A sum of squares for two coupled anharmonic coordinates

(a) A particle in two dimensions has H = −∇² + V with V = x⁴/2 + 4y⁴ + x²y/2 (ħ²/2m = 1). E₀ is its lowest energy. Enclose E₀ between a sum of squares and a Gaussian.
(b) As in (a), with V = 2x⁴ + 4y⁴ + x²y/2.
(c) As in (a), with V = 4x⁴ + 4y⁴ + x²y/2.

Bounds are rounded outwards (lower ones down, upper ones up). Gaps and percentages come from the rounded numbers as printed.

(a) For any real vector field W, H = ΣAᵢ†Aᵢ + U with Aᵢ = ∂ᵢ + Wᵢ and U = V + div W − |W|². So E₀ ≥ min U.

W = (x, y) has div W = 2 and |W|² = x² + y², so
  U = x⁴/2 + 4y⁴ + x²y/2 − x² − y² + 2
    = (1/2)(x² + y/2 − 1)² + 4(y² − 1/4)² + (7/8)(y + 2/7)² + 33/28
and E₀ ≥ 33/28 > 1.17.

W = (x/2, 3y/2) has div W = 2 and |W|² = x²/4 + 9y²/4, so
  U = x⁴/2 + 4y⁴ + x²y/2 − x²/4 − 9y²/4 + 2
    = (1/2)(x² + y/2 − 1/4)² + 4(y² − 11/32)² + (3/8)(y + 1/6)² + 1141/768
and E₀ ≥ 1141/768 > 1.48.

W = (2x/3, 4y/3 + 1/12) has div W = 2 and |W|² = 4x²/9 + 16y²/9 + 2y/9 + 1/144, so
  U = x⁴/2 + 4y⁴ + x²y/2 − 4x²/9 − 16y²/9 − 2y/9 + 287/144
    = (1/2)(x² + y/2 − 4/9)² + 4(y² − 19/72)² + 5y²/24 + 349/216
and E₀ ≥ 349/216 > 1.61.

W = (5x/6, x²/6 + 3y/2) has div W = 7/3 and |W|² = x⁴/36 + x²y/2 + 25x²/36 + 9y²/4, so
  U = 17x⁴/36 + 4y⁴ − 25x²/36 − 9y²/4 + 7/3
    = (17/36)(x² − 25/34)² + 4(y² − 29/96)² + y²/6 + 7455/4352
and E₀ ≥ 7455/4352 > 1.71.

Upper bound. Let ψ² be Gaussian with variances (α, β) and mean (0, y₀), so that its kinetic energy is 1/(4α) + 1/(4β). Here ⟨V⟩ = 3α²/2 + 4y₀⁴ + 24y₀²β + 12β² + y₀α/2. With α = 2/5, β = 1/5 and y₀ = 0, E₀ ≤ (5/8 + 5/4) + (6/25 + 12/25) = 519/200 < 2.60.

So 1.71 ≤ E₀ ≤ 2.60, a gap of 35% of the zero-point energy (2.52). Numerically (uncertified) E₀ ≈ 2.520. On the same scale the lower bounds 1.17, 1.48, 1.61 and 1.71 miss it by 54%, 41%, 36% and 32%, and the upper by 3.2%.

(b) W = (3x/2, 3y/2) has div W = 3 and |W|² = 9x²/4 + 9y²/4, so
  U = 2x⁴ + 4y⁴ + x²y/2 − 9x²/4 − 9y²/4 + 3
    = 2(x² + y/8 − 9/16)² + 4(y² − 11/32)² + (15/32)(y + 3/10)² + 2371/1280
and E₀ ≥ 2371/1280 > 1.85.

W = (x, 3y/2) has div W = 5/2 and |W|² = x² + 9y²/4, so
  U = 2x⁴ + 4y⁴ + x²y/2 − x² − 9y²/4 + 5/2
    = 2(x² + y/8 − 1/4)² + 4(y² − 11/32)² + (15/32)(y + 2/15)² + 7273/3840
and E₀ ≥ 7273/3840 > 1.89.

W = (4x/3, 5y/3 + 1/15) has div W = 3 and |W|² = 16x²/9 + 25y²/9 + 2y/9 + 1/225, so
  U = 2x⁴ + 4y⁴ + x²y/2 − 16x²/9 − 25y²/9 − 2y/9 + 674/225
    = 2(x² + y/8 − 4/9)² + 4(y² − 67/180)² + 27y²/160 + 221/108
and E₀ ≥ 221/108 > 2.04.

Upper bound. Here ⟨V⟩ = 6α² + 4y₀⁴ + 24y₀²β + 12β² + y₀α/2. With α = 1/4, β = 1/4 and y₀ = 0, E₀ ≤ (1 + 1) + (3/8 + 3/4) = 25/8 < 3.13.

So 2.04 ≤ E₀ ≤ 3.13, a gap of 36% of the zero-point energy (3.02). Numerically (uncertified) E₀ ≈ 3.017. On the same scale the lower bounds 1.85, 1.89 and 2.04 miss it by 39%, 37% and 32%, and the upper by 3.7%.

(c) W = (3x/2, 3y/2) has div W = 3 and |W|² = 9x²/4 + 9y²/4, so
  U = 4x⁴ + 4y⁴ + x²y/2 − 9x²/4 − 9y²/4 + 3
    = 4(x² + y/16 − 9/32)² + 4(y² − 5/16)² + (15/64)(y + 3/10)² + 727/320
and E₀ ≥ 727/320 > 2.27.

Upper bound. Here ⟨V⟩ = 12α² + 4y₀⁴ + 24y₀²β + 12β² + y₀α/2. With α = 1/5, β = 1/5 and y₀ = 0, E₀ ≤ (5/4 + 5/4) + (12/25 + 12/25) = 173/50 = 3.46.

So 2.27 ≤ E₀ ≤ 3.46, a gap of 35% of the zero-point energy (3.37). Numerically (uncertified) E₀ ≈ 3.365. On the same scale the lower bound misses it by 32%, and the upper by 2.8%.